Lehmann's bounds on two ¹Σ⁺ levels of BLiH⁷⁺ (line with spacings R and 3R/2, R = 0.8 bohr)

Two electrons move in the continuum around fixed nuclei: Li, B and H lie on a line in that order, with spacings R and 3R/2, where R = 0.8. In atomic units Ĥ = h₁ + h₂ + 1/r₁₂, with h = −∇²/2 − 3/r_Li − 5/r_B − 1/r_H. Energies omit the nuclear repulsion, 15/0.8 + 5/1.2 + 3/2 ≈ 24.417. The point group is C∞v, of whose rotations about the z axis only multiples of 45° are used to sort the states. In the sector ¹Σ⁺ (totally symmetric), the levels are E₀ ≤ E₁ ≤ …, with each multiplet counted once. Enclose the lowest few together.

Energy bounds are rounded outwards (lower ones and ρ down, upper ones up), and certified gaps are rounded up. The height above E₀ and its percentage come from the printed bounds.

The states of h below −1.96 are counted by the eigenvalues above 1 of its Birman–Schwinger kernel. Expanding that in 1950 Sturmians, with a bound on the rest, shows that eigenvalue number 31 is at most 0.966, so there are only 30: 10×σ + 6×π + 3×δ + φ. Gaussian orbitals |i⟩ approximate those, and 3×σ + 2×π more allow for correlation. Bounds on their residuals prove h ≥ Σ eᵢ|i⟩⟨i| − 1.96(1 − P), where P projects on all 37. These are the main ones used below, with their radius about the centre of charge, their mean inverse distance from each kind of centre (which shows where they sit) and their e:

orbital | √⟨r²⟩ | ⟨1/r_Li⟩ | ⟨1/r_B⟩ | ⟨1/r_H⟩ | e
1σ | 0.368 | 1.35 | 4.91 | 0.81 | −17.188
2σ | 0.764 | 3.24 | 1.60 | 0.56 | −10.500
3σ | 1.13 | 0.75 | 1.41 | 1.28 | −6.410
4σ | 1.2 | 1.18 | 1.09 | 0.84 | −4.963
5σ | 1.6 | 1.11 | 0.89 | 0.54 | −4.398
6σ | 2.0 | 0.59 | 0.85 | 0.93 | −3.433

Without repulsion a configuration has its bare energy, the sum of its e. A state with an electron outside P is only known to lie above −17.188 − 1.96 = −19.148, a ceiling on every bound from these orbitals. Bazley's projection restores part of the repulsion: by Cauchy–Schwarz, 1/r₁₂ is at least the operator that is (Q r₁₂ Q)⁻¹ on a set Q of configurations and 0 elsewhere, so that replacement lowers every level.

Alone in Q, a configuration is lifted by 1/⟨r₁₂⟩, which is less than its true ⟨1/r₁₂⟩, while the others stay at their bare energies. The lowest few are:

sector | configuration | bare | ⟨r₁₂⟩ | bare + 1/⟨r₁₂⟩ | ⟨1/r₁₂⟩
¹Σ⁺ | (1σ)² | −17.188 − 17.188 = −34.376 | 0.4492 | −32.15 | 3.06
¹Σ⁺ | 1σ 2σ | −17.188 − 10.500 = −27.688 | 0.8005 | −26.44 | 1.66
¹Σ⁺ | 1σ 3σ | −17.188 − 6.410 = −23.598 | 1.040 | −22.64 | 1.34
¹Σ⁺ | 1σ 4σ | −17.188 − 4.963 = −22.151 | 1.163 | −21.29 | 1.08
¹Σ⁺ | 1σ 5σ | −17.188 − 4.398 = −21.586 | 1.570 | −20.95 | 0.890
¹Σ⁺ | (2σ)² | −10.500 − 10.500 = −21.000 | 0.6836 | −19.54 | 2.04
¹Σ⁺ | 1σ 6σ | −17.188 − 3.433 = −20.621 | 1.836 | −20.08 | 0.814

That projection supplies a ρ ≤ Eₙ. Take the lowest n Ritz functions ψ of K correlated Gaussians, with upper bounds λ and residuals r = (Ĥ − λ)ψ. If their matrix of (Ĥ − x)(Ĥ − ρ) has k negative eigenvalues, then at least k levels lie between x and ρ, so Eₙ₋ₖ > x. That is Lehmann's bound. Even with half its kinetic energy, h is certified to stay above −32. So with T the electrons' kinetic energy and any s > 0, Ĥ + c ≥ (T + s)/2 for c = 64 + s/2. Dividing the product by Ĥ + c gives a weighted bound, in which (ρ + c)μ takes the place of ‖r‖² when x is near λ, for a certified μ ≥ 2⟨r|(T + s)⁻¹|r⟩. For comparison, "one by one" estimates the gap from applying that to single functions from the top down, each taking as its ρ the better of the result for the level above and Bazley's bound on it.

¹Σ⁺ has 13·14/2 (σ⊗σ) + 8·9/2 (π⊗π) + 3·4/2 (δ⊗δ) + 1·2/2 (φ⊗φ) = 134 configurations. With Q made from the lowest orbitals:

orbitals | size of Q | E₀ ≥ | E₁ ≥ | E₂ ≥
1 | 1 | −32.150 | −27.688 | −23.598
2 | 3 | −32.089 | −26.367 | −23.598
4 | 4 | −32.079 | −26.366 | −23.598
5 | 7 | −32.029 | −26.363 | −22.591
7 | 16 | −32.013 | −26.307 | −22.587
13 | 22 | −32.007 | −26.305 | −22.585
18 | 47 | −31.987 | −26.300 | −22.532
30 | 83 | −31.974 | −26.286 | −22.516
33 | 101 | −31.950 | −26.261 | −22.514
37 | 134 | −31.747 | −26.164 | −22.418

Take n = 2, ρ = −22.418, s = 20 and c = 74. In brackets is each Ritz value's gap to its weighted lower bound, with both rounded outwards:

K | λ₀ | λ₁ | seconds
8 | −31.297 (1.974) | −25.806 (5.355) | 0.2
16 | −31.445 (0.446) | −25.997 (1.418) | 0.4
32 | −31.472 (0.079) | −26.046 (0.290) | 1.0
64 | −31.4779 (0.0087) | −26.055 (0.035) | 3.5
128 | −31.47848 (0.00067) | −26.0564 (0.0036) | 13
256 | −31.478521 (0.000083) | −26.05656 (0.00036) | 45

At K = 256, the certified gaps compare with the estimates from the matrix's diagonal alone:

level | ‖r‖²/(ρ − λ) | unweighted gap | μ(ρ + c)/(ρ − λ) | weighted gap | one by one
E₀ | 3.53/9.060521 ≈ 0.39 | 0.40 | 1.44×10⁻⁵·51.582/9.060521 ≈ 8.2×10⁻⁵ | 0.000083 | 0.00013
E₁ | 3.24/3.63856 ≈ 0.89 | 0.89 | 2.50×10⁻⁵·51.582/3.63856 ≈ 0.00035 | 0.00036 | 0.00035

level | leading configurations (uncertified) | best enclosure | height above E₀
E₀ | (1σ)² 98% | [−31.478604, −31.478521] | —
E₁ | 1σ 2σ 98% | [−26.05692, −26.05656] | [5.421601, 5.422044] (±0.0041%)